A Landau-level droplet of 20 bosons at L = 15 with V₀, V₂ and V₄ repulsion: bounds from pair numbers

20 bosons in the plane are restricted to one Landau level, with orbitals of angular momentum 0, 1, 2, … and total angular momentum L = 15, which leaves 176 states. A pair of relative angular momentum m (even) has the energy V_m = 1 at m = 0, 0.5 at m = 2, 0.25 at m = 4 and 0 beyond. Bound the least interaction energy E.

After allowing for any numerical error, bounds are rounded outwards (lower ones down, upper ones up).

The energy is Σ V_m n_m, where n_m ≥ 0 is the mean number of pairs with that m, so conditions on the n_m bound it from below. The m of the 190 pairs sum to 20/2 times the part of L that isn't in the centre of mass, so Σ m n_m ≤ 20·15/2 = 150, a mean m ≤ 15/19. The optimum, on the convex hull of V_m, is n₀ = 115 and n₂ = 75, with V₀ = 1 and V₂ = 0.5, so E ≥ 115·1 + 75·0.5 → 152.50.

The guiding-centre structure factor at wave number √x is a mean square. Averaged over directions, that says S(x) = 10 exp(x/2) + Σ n_m L_m(x) ≥ 0, with Laguerre's L_m. That optimum satisfies this at all 19 points tried, so nothing is gained.

From above, the best single configuration, in the orbitals 0¹⁵ 3⁵ (exponents are occupations), has n₀, n₂, …, n₁₄ ≈ 126.88, 58.13, 1.88, 3.13, 0, 0, 0, 0 and, from all its unrounded n_m, E ≤ 156.41. Diagonalization gives 115.00, 75.00, 0, 0, 0, 0, 0, 0 and E ≤ 152.51. So the pair bound is already sharp, to within 10⁻⁶ before rounding.

For L = 12 to 17, the best of these methods, rerun at each L, put E in [160.00, 160.01], [157.50, 157.51], [155.00, 155.01], [152.50, 152.51], [150.00, 150.01], [147.50, 147.51]. So it falls strictly on reaching L = 13, 14, 15, 16 and 17, where the lowest state can't be a centre-of-mass excitation.